Be³⁺ in an anisotropic trap, odd in z: a two-sided bound from Temple's inequality, and the terms that raise the lower bound

An electron moves at distance r from a charge 4 fixed at the origin, and at distance ρ from the z axis. A harmonic trap centred on the origin has frequency 2 along z and 8 across. E is the lowest level with angular momentum 0 about the z axis that is odd in z. In atomic units
  H = −∇²/2 + V, with V = −4/r + 32ρ² + 2z².
The task is to bound E from both sides, without a basis set. Proved bounds are rounded outwards at each step, starting from unrounded values. The window and the final percentages come from the printed energies, and a number after “at most” is rounded up.

The configurations are 0 ≤ ρ ≤ r, and V = −4/r + 2r² + 30ρ². The lowest state is unique and has no nodes beyond those that its symmetry forces, so it is χ times a function of r and ρ, where χ = z. As ∇²χ = 0, ∇²(χf) = χΔf, where Δf = ∇²f + 2∇χ·∇f/χ. Then
  |∇r|² = 1, |∇ρ|² = 1, ∇r·∇ρ = ρ/r, Δr = 4/r, Δρ = 1/ρ.

Let E₁ be the next level among states of this form, or the start of their continuum if there is none. On these states (H − E)(H − E₁) ≥ 0, as no level lies between. For a trial state with mean ⟨H⟩ < E₁ and variance σ² = ⟨H²⟩ − ⟨H⟩², that gives
  ⟨H⟩ − σ²/(E₁ − ⟨H⟩) ≤ E ≤ ⟨H⟩ (Temple's inequality).
E₁ may be replaced by a proved lower bound that is still above ⟨H⟩, but not by a variational estimate, which is too high. So first bound E₁ from below.

Share the kinetic energy between K = −κ∇²/2 − 4/r and L = −η²∇²/2 + 32ρ² + 2z², with κ + η² = 1.
Take K first. This is hydrogen-like, with levels −8/(κn²), and among all states with this symmetry there is one with n = 2 below those with n = 3. So its two lowest levels are at least K₀ = −2/κ and K₁ = −8/(9κ).
Now take L. This is an oscillator with frequencies 8η across the axis and 2η along it. So its two lowest levels are at least L₀ = 11η and L₁ = 15η.
By Weyl's inequality, E₁ is at least K₁ + L₀ and at least K₀ + L₁. Scan η from 0 to 0.95 in steps of 0.05. Some of the results, including the best, are:
  η | K₁ + L₀ | K₀ + L₁
  0 | −0.89 | −2.00
  0.3 | 2.32 | 2.30
  0.6 | 5.21 | 5.87
  0.9 | 5.22 | 2.97
  0.75 | 6.21 | 6.67
The best is η = 0.75, which proves E₁ ≥ 6.67.

Another way is to use 1/r ≤ 1/|z|, and leave out the trap along z. The motions along and across the axis then separate. Along it, an odd state vanishes at z = 0, so it obeys the radial equation of a hydrogen-like s state, whose two lowest levels are −8 and −2. Across it, there is an oscillator of frequency 8, whose two lowest levels with this angular momentum are 8 and 24. Exciting one or the other gives at least 6.00 or 16.00, which proves E₁ ≥ 6.00.

The better of these is E₁ ≥ 6.67. Now take ψ = χP exp(−S). For any function g,
  H(χg exp(−S)) = χ(Wg + ∇S·∇g − Δg/2) exp(−S), with W = V + ΔS/2 − |∇S|²/2.
The variance is the mean square of Hψ/ψ − ⟨H⟩, the deviation of the local energy. Each round shows how much of it lies in a few regions, but chooses its term by scanning a fixed list of 15 terms for P and 3 for S, with S limited to three terms in all. A constant in a denominator is tried at two values, and the better is used. Terms are ranked by the lower bound that they give. The best term, one of the next four, the one with the lowest ⟨H⟩ and a few drawn at random are shortlisted and optimized more thoroughly, and the best of them is kept. A large variational calculation, which is no part of the proof, is done first to set the regions and the constants, to measure gains and to judge when to stop.
The tables below are only computed. Those of the shortlists use unrounded values, and leave out near-ties with the best. For each state that is kept, P is optimized again after S is rounded, and ⟨H⟩ and σ² are enclosed by quadrature with rigorous error bounds.

Start with S = 4.4r and P = 1. The local energy is
  W = 4.8/r − 9.68 + 2r² + 30ρ²,
so its mean and variance follow from those of its terms, which are shown rounded:
  term | mean | covariances with the terms so far
  1/r | 2.2000 | 1.613
  r² | 0.38740 | −0.2841, 0.1301
  ρ² | 0.15496 | −0.1136, 0.05203, 0.04002
Then ⟨H⟩ ≈ 6.3036 and σ² ≤ 41.8. Temple's correction is at most 41.8/0.366 ≤ 115, which proves −109 ≤ E ≤ 6.304.

Round 1. Of four regions, which may overlap, those with the most variance are:
  region | probability | share of σ² | mean deviation there
  r < 0.3 | 13% | 35% | 7
  r > 1 | 6% | 34% | 8
  ρ > 0.5 | 19% | 41% | 5.7
With S = αr, some shortlisted terms for P have these values of ∇S·∇g − Δg/2:
  g = 1/(1 + r²): 5/(1 + r²)² − 2αr/(1 + r²)² − 4r²/(1 + r²)³
  g = ρ²: 2αρ²/r − 2
  g = ρ⁴/r³: −8ρ²/r³ + 12ρ⁴/r⁵ + αρ⁴/r⁴
  g = ρ⁶/r⁴: −18ρ⁴/r⁴ + 22ρ⁶/r⁶ + 2αρ⁶/r⁵
  g = r: α − 2/r
With all the parameters optimized again for each shortlisted term:
  term | its coefficient | ⟨H⟩ | σ² | lower bound
  1/(1 + r²) in P | −0.96 | 5.695 | 13.4 | −8.1
  ρ² in P | −0.55 | 5.512 | 23.3 | −14.6
  ρ² in S | 2.7 | 4.899 | 2.42 | 3.53
  ρ⁴/r³ in P | −0.83 | 5.607 | 29.8 | −22.4
  ρ⁶/r⁴ in P | −0.75 | 5.769 | 29.4 | −26.8
  r in P | 9.0 | 5.811 | 17.6 | −14.6
Keep ρ² in S. Rounded, S = 2.7r + 2.6ρ² and P = 1.
Then ⟨H⟩ ≈ 4.891 and σ² ≤ 2.44. Temple's correction is at most 2.44/1.77 ≤ 1.38, which proves 3.51 ≤ E ≤ 4.90.

Round 2. Of four regions, which may overlap, those with the most variance are:
  region | probability | share of σ² | mean deviation there
  r < 0.3 | 6% | 24% | 2.2
  r > 1 | 17% | 51% | 2.0
  ρ > 0.5 | 11% | 31% | 0.7
With S = αr + βρ², some shortlisted terms for P have these values of ∇S·∇g − Δg/2:
  g = 1/(0.2 + r²): 5/(0.2 + r²)² − 2αr/(0.2 + r²)² − 4βρ²/(0.2 + r²)² − 4r²/(0.2 + r²)³
  g = ρ⁴: −8ρ² + 4αρ⁴/r + 8βρ⁴
  g = r²ρ²: −2r² − 9ρ² + 4αrρ² + 4βr²ρ² + 4βρ⁴
With all the parameters optimized again for each shortlisted term:
  term | its coefficient | ⟨H⟩ | σ² | lower bound
  1/(0.2 + r²) in P | −0.10 | 4.7253 | 0.622 | 4.406
  ρ⁴ in P | −0.35 | 4.8823 | 2.21 | 3.65
  r² − ρ² in S | 0.89 | 4.7017 | 0.126 | 4.638
  r²ρ² in P | −0.24 | 4.8473 | 1.76 | 3.883
Keep r² − ρ² in S. Rounded, S = 1.83r + 3.2ρ² + 0.9(r² − ρ²) and P = 1.
Then ⟨H⟩ ≈ 4.70210 and σ² ≤ 0.128. Temple's correction is at most 0.128/1.96 ≤ 0.0654, which proves 4.6367 ≤ E ≤ 4.7022.

Round 3. Of four regions, which may overlap, those with the most variance are:
  region | probability | share of σ² | mean deviation there
  r > 1 | 8% | 35% | −0.14
  ρ < 0.1 | 9% | 18% | 0.23
  ρ > 0.5 | 10% | 28% | 0.19
With S = αr + βρ² + γ(r² − ρ²), some shortlisted terms for P have these values of ∇S·∇g − Δg/2:
  g = ρ⁴/r³: −8ρ²/r³ + 12ρ⁴/r⁵ + αρ⁴/r⁴ + 8βρ⁴/r³ − 6βρ⁶/r⁵ − 6γρ⁴/r³ + 6γρ⁶/r⁵
  g = ρ²: −2 + 2αρ²/r + 4βρ²
  g = ρ⁴: −8ρ² + 4αρ⁴/r + 8βρ⁴
  g = r²ρ²: −2r² − 9ρ² + 4αrρ² + 4βr²ρ² + 4βρ⁴ + 4γr²ρ² − 4γρ⁴
  g = r²: −5 + 2αr + 4βρ² + 4γr² − 4γρ²
With all the parameters optimized again for each shortlisted term:
  term | its coefficient | ⟨H⟩ | σ² | lower bound
  ρ⁴/r³ in P | 0.083 | 4.69965 | 0.0920 | 4.6530
  ρ² in P | 0.90 | 4.70012 | 0.0794 | 4.6598
  ρ⁴ in P | −0.20 | 4.70034 | 0.0869 | 4.6562
  r²ρ² in P | −0.18 | 4.69840 | 0.0494 | 4.6734
  r² in P | 0.40 | 4.70281 | 0.120 | 4.6419
  ρ²/(r(1 + r)) in P | 0.19 | 4.69831 | 0.0543 | 4.6708
Keep r²ρ² in P, although ρ²/(r(1 + r)) in P gives a lower ⟨H⟩. Rounded, S = 1.92r + 2.98ρ² + 0.8(r² − ρ²) and P = 1 − 0.18r²ρ².
Then ⟨H⟩ ≈ 4.69843 and σ² ≤ 0.0496. Temple's correction is at most 0.0496/1.97 ≤ 0.0252, which proves 4.6732 ≤ E ≤ 4.6985.

Round 4. Of four regions, which may overlap, those with the most variance are:
  region | probability | share of σ² | mean deviation there
  r > 1 | 8% | 26% | −0.11
  ρ < 0.1 | 9% | 15% | 0.14
  ρ > 0.5 | 10% | 30% | 0.15
With S = αr + βρ² + γ(r² − ρ²), some shortlisted terms for P have these values of ∇S·∇g − Δg/2:
  g = 1/(0.2 + r²): 5/(0.2 + r²)² − 2αr/(0.2 + r²)² − 4βρ²/(0.2 + r²)² − 4γr²/(0.2 + r²)² + 4γρ²/(0.2 + r²)² − 4r²/(0.2 + r²)³
With all the parameters optimized again for each shortlisted term:
  term | its coefficient | ⟨H⟩ | σ² | lower bound
  ρ²/(r(1 + r)) in P | 0.14 | 4.69716 | 0.0177 | 4.6882
  1/(0.2 + r²) in P | −0.013 | 4.69829 | 0.0471 | 4.6744
  ρ² in P | 0.69 | 4.69778 | 0.0309 | 4.6821
  ρ⁴ in P | no gain (meaning under about 1% of what is left to gain)
  ρ⁴/r³ in P | 0.057 | 4.69763 | 0.0338 | 4.6805
Keep ρ²/(r(1 + r)) in P. Rounded, S = 1.95r + 3.08ρ² + 0.76(r² − ρ²) and P = 1 − 0.15r²ρ² + 0.14ρ²/(r(1 + r)).
Then ⟨H⟩ ≈ 4.697147 and σ² ≤ 0.0178. Temple's correction is at most 0.0178/1.97 ≤ 0.00904, which proves 4.68810 ≤ E ≤ 4.69715.

Round 5. Of four regions, which may overlap, those with the most variance are:
  region | probability | share of σ² | mean deviation there
  r < 0.3 | 6% | 32% | 0.04
  r > 1 | 9% | 27% | −0.02
  ρ > 0.5 | 10% | 35% | 0.06
With S = αr + βρ² + γ(r² − ρ²), some shortlisted terms for P have these values of ∇S·∇g − Δg/2:
  g = ρ⁶/r⁴: −18ρ⁴/r⁴ + 22ρ⁶/r⁶ + 2αρ⁶/r⁵ + 12βρ⁶/r⁴ − 8βρ⁸/r⁶ − 8γρ⁶/r⁴ + 8γρ⁸/r⁶
With all the parameters optimized again for each shortlisted term:
  term | its coefficient | ⟨H⟩ | σ² | lower bound
  ρ⁴/r³ in P | 0.019 | 4.697084 | 0.0164 | 4.68879
  ρ⁶/r⁴ in P | 0.042 | 4.697038 | 0.0154 | 4.68925
  1/(0.2 + r²) in P | −0.011 | 4.697129 | 0.0162 | 4.68892
  ρ²/(r(0.3 + r)) in P | −0.25 | 4.696898 | 0.00606 | 4.69383
Keep ρ²/(r(0.3 + r)) in P. Rounded, S = 1.98r + 3.22ρ² + 0.73(r² − ρ²) and P = 1 − 0.12r²ρ² + 0.75ρ²/(r(1 + r)) − 0.248ρ²/(r(0.3 + r)).
Then ⟨H⟩ ≈ 4.696899 and σ² ≤ 0.00611. Temple's correction is at most 0.00611/1.97 ≤ 0.00311, which proves 4.69378 ≤ E ≤ 4.69690.
Only five rounds were planned, so stop here.

The window is 0.0031 wide. The large variational calculation gives E ≈ 4.69673 and E₁ ≤ 10.58 (computed). So 95% of the window lies below E, and a better bound on E₁ could cut Temple's correction by at most 67%.